A two-dimensional exciton moving across a magnetic field

An electron and a hole with mass ratio m_h/m_e = 1.5 have pseudomomentum K = 12 across a field B = 4, which puts their guiding centres K/B = 3 apart. In units with reduced mass and Coulomb coupling 1, their relative motion has H = ½(p + A)² + 1.92(x − 3)² + 1.92y² − 1/r, with A = (−0.4y, 0.4x). Enclose E, the lowest level, in the 2D continuum.

Bounds, including intermediate ones, are rounded outwards (lower ones down, upper ones up). Gaps and percentages come from the printed numbers.

Expanded, H = H₀ − 1/r with H₀ = ½p² + 2r² − 11.52x + 0.4L_z + 17.28. Its normal modes have Ω⁴ − 8.32Ω² + 14.7456 = 0, or Ω = 1.6 and 2.4. So its spectrum starts at E₀ = 2.

By the diamagnetic inequality, 0.43(p + A)² − 1/r ≥ −2/0.86. The rest of H is at least 0.7353, so E ≥ −1.5903. Giving 0.285p² to the attraction puts its level n = 1/2 at −2/0.57. Then H₀ − 0.285p² has Ω⁴ − 3.76Ω² + 2.4336 = 0, or Ω = 0.9115 and 1.711; and a classical minimum of −1.010, so it's at least 0.3012. Together, E ≥ −3.2076. From above, the trial function e^(−λr) with n, m = 1/2, 0 has ⟨H⟩ = 0.5λ² − 2λ + 17.28 + 3/λ², and λ = 2.4 gives E ≤ 15.8809.

To prove E ≥ ε, show that H − ε has no negative eigenvalue. For a share t of the kinetic energy, write H − ε = [t(p² + λ²)/2 − 1/r] + W. The bracket is diagonal in the Sturmians, which are Coulomb functions with the common exponent λ and ⟨1/r⟩ = 1. Its entries are tλn − 1, with n = radial nodes + |m| + ½, so only the first few are negative. If W ≥ 0, then W ≥ WP(PWP)⁻¹PW for any projector P (Aronszajn), and with P on a few Sturmians that leaves a finite matrix. For one function φ, with w = ⟨s, Wφ⟩ on each Sturmian s, the determinant changes sign, so that one negative eigenvalue is lifted, if ⟨φ, Wφ⟩ + Σw²/(tλn − 1) < 0. Sturmians left out of a table have w = 0.

Take t = 0.2, λ = 4 and ε = 0. Then H₀ − 0.1p² has Ω⁴ − 6.72Ω² + 9.2416 = 0, or Ω = 1.38885 and 2.18885; and a classical minimum of −0.181895, so it's at least 1.6069. That is at least ε + tλ²/2 = 1.6, so W ≥ 0. For the single Sturmian φ with n, m = 1/2, 0, which L_z annihilates,
  Wφ = [1.6/r + 9.28 + 2r² − 11.52x]φ.
The table has each operator's element between s and φ at λ = 1. By scaling, w is their sum with the weights 9.28/4 = 2.32, 2/4³ = 0.03125 and −11.52/4² = −0.72, plus 1.6 for s = φ.
s (n, m) | overlap | r² | x | w | tλn − 1 | w²/(tλn − 1)
1/2, 0 | 1/2 | 3/4 | 0 | 2.783 | −0.6 | −12.91
3/2, 0 | −1/2 | −9/4 | 0 | −1.230 | 0.2 | 7.565
3/2, 1 | 0 | 0 | 3√2/8 | −0.3818 | 0.2 | 0.7289
3/2, −1 | 0 | 0 | 3√2/8 | −0.3818 | 0.2 | 0.7289
5/2, 0 | 0 | 9/4 | 0 | 0.07031 | 1 | 0.0049
5/2, 1 | 0 | 0 | −√6/8 | 0.2205 | 1 | 0.04862
5/2, −1 | 0 | 0 | −√6/8 | 0.2205 | 1 | 0.04862
7/2, 0 | 0 | −3/4 | 0 | −0.02344 | 1.8 | 3.1e-4
The last column and ⟨φ, Wφ⟩ = 2.783 add up to −1.0 < 0. That lifts the bracket's only negative entry, so E ≥ 0.

Now P takes all Sturmians with n ≤ N. The upper bound is Rayleigh–Ritz's in the same shells, with its own λ, and both are checked in interval arithmetic.
N | functions | λ | t | lower | upper | gap/binding | seconds, given λ
1/2 | 1 | 4 | 0.2 | 0.0 | 16 | 47 | 0.01
3/2 | 4 | 3.5 | 0.14 | 0.87 | 10.4 | 28 | 0.01
5/2 | 9 | 3 | 0.112 | 1.28 | 6.4 | 15 | 0.02
9/2 | 25 | 3 | 0.069 | 1.56 | 3.6 | 6.0 | 0.02
13/2 | 49 | 3 | 0.061 | 1.616 | 2.50 | 2.6 | 0.02
19/2 | 100 | 4 | 0.0356 | 1.649 | 1.89 | 0.71 | 0.06
27/2 | 196 | 4 | 0.035 | 1.6585 | 1.681 | 0.066 | 0.1
39/2 | 400 | 5 | 0.02388 | 1.659765 | 1.65996 | 5.7e-4 | 1
51/2 | 676 | 5 | 0.02388 | 1.659814 | 1.659828 | 4.1e-5 | 5
The binding energy obeys 0.340172 ≤ E₀ − E ≤ 0.340186, and relative gaps use its lower end. The earlier lower bounds fall short of the best upper one by 955% (diamagnetic inequality), 1430% (shared kinetic energy) and 488% (one-function projection).

Perturbation theory from −2 adds 18.03 at first order, and −159/256 (|m| = 0) and −10.8864 (|m| = 1) at second order. Its total, 4.52, is above the best upper bound by 841% of the binding energy.

Keeping only the lowest angular momenta, at N = 27/2 and the same λ, with t searched afresh:
max abs(m) | its weight in ψ at N = 51/2 (uncertified) | lower | upper
0 | 0.0690 | 0.3 | 16
1 | 0.1402 | 1.00 | 9.5
2 | 0.1443 | 1.28 | 5.5
3 | 0.1441 | 1.44 | 3.9
4 | 0.1348 | 1.53 | 3.1

The best Ritz function's moments (uncertified), with the first trial's in brackets, are ⟨1/r⟩ ≈ 0.342 (4.80), ⟨x²⟩ ≈ 9.07 (0.130), ⟨y²⟩ ≈ 0.249 (0.130), ⟨x⟩ ≈ 2.97 (0) and ⟨L_z⟩ ≈ −3.53 (0).

Varying m_h/m_e, which leaves E₀ the same:
m_h/m_e | binding at least | at most
1.25 | 0.34009 | 0.34020
1.5 | 0.34017 | 0.34019
2 | 0.3388 | 0.3405

The lowest level of H + gx is concave in g, and its slope is the mean ⟨x⟩. So the chords between lower bounds at ±g and E ≤ 1.659828 enclose that mean.
g | lower at g | lower at −g | mean ≥ | ≤
3 | 9.356343 | −8.442395 | 2.56 | 3.37
0.3 | 2.538517 | 0.757094 | 2.928 | 3.010
0.03 | 1.748759 | 1.570599 | 2.9643 | 2.9743
The exciton's velocity is dE/dK = 0.96·(3 − ⟨x⟩), so 0.0246 ≤ dE/dK ≤ 0.0343, against 2.88 without the field.